A donor in a flat parabolic wire and a perpendicular magnetic field

The confinement has ω_x = 0.5, and B = 2 lies along z. In effective atomic units and without spin, H = ½(p + A)² + 0.125x² − 1/r, with A = (0, 2x). Enclose E, the lowest level with even parity under (x, y) → (−x, −y), in the 2D continuum.

Bounds, including intermediate ones, are rounded outwards (lower ones down, upper ones up). Gaps and percentages come from the printed numbers.

Expanded, H = H₀ − 1/r with H₀ = ½p² + 2.125x² + 2x p_y. Its normal modes have Ω⁴ − 4.25Ω² = 0, or Ω = 0 and 2.062. So its spectrum in the sector starts at E₀ ≈ 1.031.

By the diamagnetic inequality, 0.4975(p + A)² − 1/r ≥ −2/0.995. The rest of H is at least 0.018, so E ≥ −1.993. Giving 0.027p² to the attraction puts its level n = 1/2 at −2/0.054. Then H₀ − 0.027p² has Ω⁴ − 4.0205Ω² = 0, or Ω = 0 and 2.005, so it's at least 1.002. Together, E ≥ −36.036. From above, the trial function e^(−λr) with n, m = 1/2, 0 has ⟨H⟩ = 0.5λ² − 2λ + (51/32)/λ², and λ = 2.3 gives E ≤ −1.653.

To prove E ≥ ε, show that H − ε has no negative eigenvalue. For a share t of the kinetic energy, write H − ε = [t(p² + λ²)/2 − 1/r] + W. The bracket is diagonal in the Sturmians, which are Coulomb functions with the common exponent λ and ⟨1/r⟩ = 1. Its entries are tλn − 1, with n = radial nodes + |m| + ½, so only the first few are negative. If W ≥ 0, then W ≥ WP(PWP)⁻¹PW for any projector P (Aronszajn), and with P on a few Sturmians that leaves a finite matrix. For one function φ, with w = ⟨s, Wφ⟩ on each Sturmian s, the determinant changes sign, so that one negative eigenvalue is lifted, if ⟨φ, Wφ⟩ + Σw²/(tλn − 1) < 0. Sturmians left out of a table have w = 0.

Take t = 0.052, λ = 20 and ε = −9.4. Then H₀ − 0.026p² has Ω⁴ − 4.029Ω² = 0, or Ω = 0 and 2.0072, so it's at least 1.0036. That is at least ε + tλ²/2 = 1, so W ≥ 0. For the single Sturmian φ with n, m = 1/2, 0,
  Wφ = [9.48/r − 190.6 + 2.125x² + 2x p_y]φ.
The table has each operator's element between s and φ at λ = 1. By scaling, w is their sum with the weights −190.6/20 = −9.53, 2.125/20³ ≈ 2.6563e-4 and 2/20 = 0.1, plus 9.48 for s = φ.
s (n, m) | overlap | x² | x p_y | w | tλn − 1 | w²/(tλn − 1)
1/2, 0 | 1/2 | 3/8 | 0 | 4.715 | −0.48 | −46.32
3/2, 0 | −1/2 | −9/8 | 0 | 4.765 | 0.56 | 40.55
5/2, 0 | 0 | 9/8 | 0 | 2.988e-4 | 1.6 | 5.6e-8
5/2, 2 | 0 | 5√6/16 | √6/8 | 0.03082 | 1.6 | 5.9e-4
5/2, −2 | 0 | 5√6/16 | −√6/8 | −0.03042 | 1.6 | 5.8e-4
7/2, 0 | 0 | −3/8 | 0 | −9.961e-5 | 2.64 | 3.8e-9
7/2, 2 | 0 | −√30/16 | 0 | −9.093e-5 | 2.64 | 3.1e-9
7/2, −2 | 0 | −√30/16 | 0 | −9.093e-5 | 2.64 | 3.1e-9
The last column and ⟨φ, Wφ⟩ = 4.715 add up to −1.1 < 0. That lifts the bracket's only negative entry, so E ≥ −9.4.

A mixture φ = Σ c·s does better, at t = 0.048, λ = 15 and ε = −5.4. Then H₀ − 0.024p² has Ω⁴ − 4.046Ω² = 0, or Ω = 0 and 2.0115, so it's at least 1.0057. That covers ε + tλ²/2 = 0. With ⟨X⟩ for ⟨s, Xφ⟩ at λ = 15,
  w = ⟨s, Wφ⟩ = 14.28·n·c − 107.1⟨1⟩ + 2.125⟨x²⟩ + 2⟨x p_y⟩.
s (n, m) | c | ⟨1⟩ | ⟨x²⟩ | ⟨x p_y⟩ | w | tλn − 1 | w²/(tλn − 1)
1/2, 0 | 10 | 0.43333 | 0.0021111 | 0 | 24.995 | −0.64 | −976.17
3/2, 0 | −3 | −0.633333 | −0.00766667 | 0 | 3.5537 | 0.08 | 157.86
5/2, 0 | 0 | 0.20000 | 0.010333 | 0 | −21.398 | 0.8 | 572.34
5/2, 2 | 0 | 0 | 0.0056701 | 0.32660 | 0.66525 | 0.8 | 0.553
5/2, −2 | 0 | 0 | 0.0056701 | −0.32660 | −0.64115 | 0.8 | 0.514
7/2, 0 | 0 | 0 | −0.0061111 | 0 | −0.012986 | 1.52 | 1.11e-4
7/2, 2 | 0 | 0 | −0.0043615 | −0.13693 | −0.28313 | 1.52 | 0.0527
7/2, −2 | 0 | 0 | −0.0043615 | 0.13693 | 0.26459 | 1.52 | 0.0461
9/2, 0 | 0 | 0 | 0.0013333 | 0 | 0.0028333 | 2.24 | 3.58e-6
9/2, 2 | 0 | 0 | 0.0010541 | 0 | 0.0022400 | 2.24 | 2.24e-6
9/2, −2 | 0 | 0 | 0.0010541 | 0 | 0.0022400 | 2.24 | 2.24e-6
Here Σ cw = 239.3 and the last column sums to −244.8. Their total is negative, so E ≥ −5.4.

Now P takes all Sturmians with n ≤ N. The upper bound is Rayleigh–Ritz's in the same shells, with its own λ, and both are checked in interval arithmetic.
N | functions | λ | t | lower | upper | gap/binding | seconds, given λ
1/2 | 1 | 20 | 0.052 | −9.4 | −1.65 | 2.7 | 0.01
3/2 | 2 | 15 | 0.049 | −4.6 | −1.67 | 1.0 | 0.01
5/2 | 5 | 12 | 0.052 | −2.75 | −1.800 | 0.33 | 0.01
9/2 | 13 | 5 | 0.054 | −1.98 | −1.815 | 0.058 | 0.01
13/2 | 25 | 5 | 0.054 | −1.830 | −1.8177 | 0.0043 | 0.01
19/2 | 50 | 5 | 0.054 | −1.81843 | −1.818024 | 1.4e-4 | 0.02
27/2 | 98 | 6 | 0.054 | −1.8180513 | −1.81804419 | 2.5e-6 | 0.03
39/2 | 200 | 6 | 0.054 | −1.818044568 | −1.818044546 | 7.7e-9 | 0.07
With E₀ ≈ 1.0307764064, the binding energy obeys 2.848820952 ≤ E₀ − E ≤ 2.848820975, and relative gaps use its lower end. The earlier lower bounds fall short of the best upper one by 6.1% (diamagnetic inequality), 1200% (shared kinetic energy), 266% (one-function projection) and 126% (mixture). For a host like ZnSe (mass 0.16, permittivity 9) the energy unit is 53.8 meV, so this level lies about 153 meV below E₀ at 149 T.

Perturbation theory from −2 adds 51/128 at first order, and −0.1753 (|m| = 0) and −0.2812 (|m| = 2) at second order. Its total, −2.058, is below the best lower bound by 8.4% of the binding energy.

Keeping only the lowest angular momenta, at N = 19/2 and the same λ, with t searched afresh:
max abs(m) | its weight in ψ at N = 39/2 (uncertified) | lower | upper
0 | 0.9744 | none found | −1.68
2 | 0.0245 | −2.09 | −1.810
4 | 0.0010 | −1.834 | −1.8173
6 | 6.3e-5 | −1.8197 | −1.81796

The best Ritz function's moments (uncertified), with the first trial's in brackets, are ⟨1/r⟩ ≈ 4.29 (4.60), ⟨x²⟩ ≈ 0.143 (0.142), ⟨y²⟩ ≈ 0.147 (0.142) and ⟨L_z⟩ ≈ 0.00406 (0).

Other levels, bounded the same way:
sector | level | lower | upper | level − E ≥ | ≤
odd m | 1 | 0.1266 | 0.1267 | 1.9446 | 1.9448

The sector's lowest level of H + gx² is concave in g, and its slope is the mean ⟨x²⟩. So the chords between lower bounds at ±g and E ≤ −1.818044546 enclose that mean.
g | lower at g | lower at −g | mean ≥ | ≤
0.04 | −1.812353107 | −1.823792487 | 0.1422 | 0.1437
0.004 | −1.817472924 | −1.818616774 | 0.14290 | 0.14306
0.0004 | −1.817987378 | −1.818101763 | 0.14292 | 0.14305